Certifying the spin gap of an acyclic C₁₂H₁₄ anion in the Hubbard model

The neutral parent is C₁₂H₁₄, with the SMILES C=CC(=C)C=CC=CC(=C)C=C. Its 12 carbons, numbered in that order, have one π orbital each, and the 11 bonds are 1–2–3–4, 5–6–7–8–9–10, 11–12, 3–5 and 9–11. The Hamiltonian is H = −t Σ hᵢⱼ + U Σ nᵢ↑nᵢ↓, where hᵢⱼ = Σσ (c†ᵢσ cⱼσ + h.c.) hops along a bond. Here t = 1 and U = 2, so energies are in units of t.

For 13 π electrons in this finite lattice model, E(S) is the lowest energy with total spin S. Which spin lies lowest, and by how much?

Bounds are rounded outwards (lower ones down, upper ones up). Gaps and percentages come from the rounded numbers.

The Hückel levels are ±2.047, ±1.899, ±1.387, ±0.863, ±0.656 and ±0.328, so 13 free electrons leave an open shell, with one in the orbital at 0.328. Atom by atom, the frontier orbital is (0.18, −0.06, −0.16, 0.48, −0.37, 0.28, 0.28, −0.37, −0.16, 0.48, −0.06, 0.18) at 0.328. The table has the first four of the six possible spins.

S | multiplets | free electrons | E(S) ≤ (Lanczos vector)
1/2 | 339,768 | −14.03 | −7.986
3/2 | 283,140 | −13.05 | −7.344
5/2 | 94,380 | −11.53 | −6.381
7/2 | 13,728 | −9.28 | −4.915

The trial states suggest Δ = E(3/2) − E(1/2) ≈ 0.642, but a positive lower bound on Δ needs a lower bound on E(3/2) above −7.986. We minimize ⟨H⟩ over moments for which ⟨A†B⟩ is a positive semidefinite matrix, and verify the dual solution in interval arithmetic. The sector enters as ⟨A†Z⟩ = 0 for Z = Σnᵢ − 13 and the total Sᶻ − S and S⁺, which annihilate a multiplet's top state. Moments are averaged over the symmetry (1↔12, 2↔11, 3↔9, 4↔10, 5↔8, 6↔7). Rung 0 draws A and B from 1, cᵢσ, nᵢ, nᵢ↑nᵢ↓, cᵢ↑cᵢ↓ and the spins Sᵢ, and each later rung adds a family, all together with adjoints, spin-rotated images and i ↔ j.

rung | added | moments | seconds | E(1/2) ≥ | E(3/2) ≥ | Δ ≥ | Δ ≤
0 | – | 468 and 468 | 0.7 | −12.030 | −11.046 | −3.060 | 4.686
1 | nᵢ↓cᵢ↑ on the 12 atoms | 672 and 672 | 1.1 | −8.577 | −8.021 | −0.035 | 1.233
2 | Sᶻᵢcⱼ↑ + S⁻ᵢcⱼ↓ on the 11 bonds | 1348 and 1348 | 4.6 | −8.260 | −7.667 | 0.319 | 0.916
3 | Sᶻᵢcₖ↑ + S⁻ᵢcₖ↓ on the 12 pairs i, k two bonds apart | 2578 and 2578 | 23 | −8.167 | −7.602 | 0.384 | 0.823
4 | nᵢcⱼ↑ on the 11 bonds | 3976 and 3976 | 86 | −8.136 | −7.541 | 0.445 | 0.792

Rung 2 is the first to prove Δ > 0, and the last bracket is 54% as wide as the expected gap. For the other spins, rung 1 without the condition on S⁺ gives E(S) ≥ −6.962 for all S ≥ 5/2. So the ground state is a doublet, and these bounds put every other spin at least 0.445 higher. The differences of each rung's two lower bounds, 0.556, 0.593, 0.565 and 0.595 from rung 1 on, are only estimates. At rung 2, a rotation-invariant mixture with only ⟨S²⟩ ≥ 15/4 has 689 moments and gives E(3/2) ≥ −8.305, a loss of 0.638. Keeping Sᶻ = 3/2 but dropping the condition on S⁺ gives −7.667, with no loss at these digits.

Some uncertified moments at rung 4, beside the symmetry-averaged trial states', are:

moment | S = 1/2, optimum | S = 1/2, trial | S = 3/2, optimum | S = 3/2, trial
⟨Sᶻ₁⟩ | 0.013 | −0.007 | 0.148 | 0.135
⟨Sᶻ₂⟩ | 0.006 | 0.008 | 0.027 | 0.012
⟨Sᶻ₃⟩ | −0.011 | −0.022 | 0.030 | 0.031
⟨Sᶻ₄⟩ | 0.157 | 0.171 | 0.335 | 0.359
⟨Sᶻ₅⟩ | 0.062 | 0.079 | 0.126 | 0.128
⟨Sᶻ₆⟩ | 0.023 | 0.021 | 0.083 | 0.085
⟨h₁₂⟩ | 1.599 | 1.644 | 1.366 | 1.434
⟨h₂₃⟩ | 0.842 | 0.782 | 1.012 | 0.966
⟨h₃₄⟩ | 1.264 | 1.314 | 0.952 | 0.916
⟨h₃₅⟩ | 1.001 | 0.988 | 1.055 | 1.104
⟨h₅₆⟩ | 1.261 | 1.268 | 1.123 | 1.103
⟨h₆₇⟩ | 1.129 | 1.141 | 1.165 | 1.207
electrons per orbital at −0.656 | 1.885 | 1.889 | 1.753 | 1.879
electrons per orbital at −0.328 | 1.831 | 1.892 | 1.180 | 1.058
electrons per orbital at 0.328 | 0.972 | 1.031 | 1.002 | 1.009
electrons per orbital at 0.656 | 0.234 | 0.145 | 0.849 | 0.976
electrons per orbital at 0.863 | 0.120 | 0.102 | 0.242 | 0.133

For other values of U the first rungs give these lower bounds on Δ.

U | E(1/2) ≤ | E(3/2) ≤ | difference | rung 1 | rung 2 | rung 3
1 | −10.774 | −9.991 | 0.783 | 0.513 | 0.653 | 0.686
4 | −3.546 | −3.089 | 0.457 | −0.827 | −0.182 | −0.066
8 | 2.770 | 3.040 | 0.270 | −1.493 | −0.601 | −0.431
16 | 12.290 | 12.432 | 0.142 | −1.783 | −0.769 | −0.570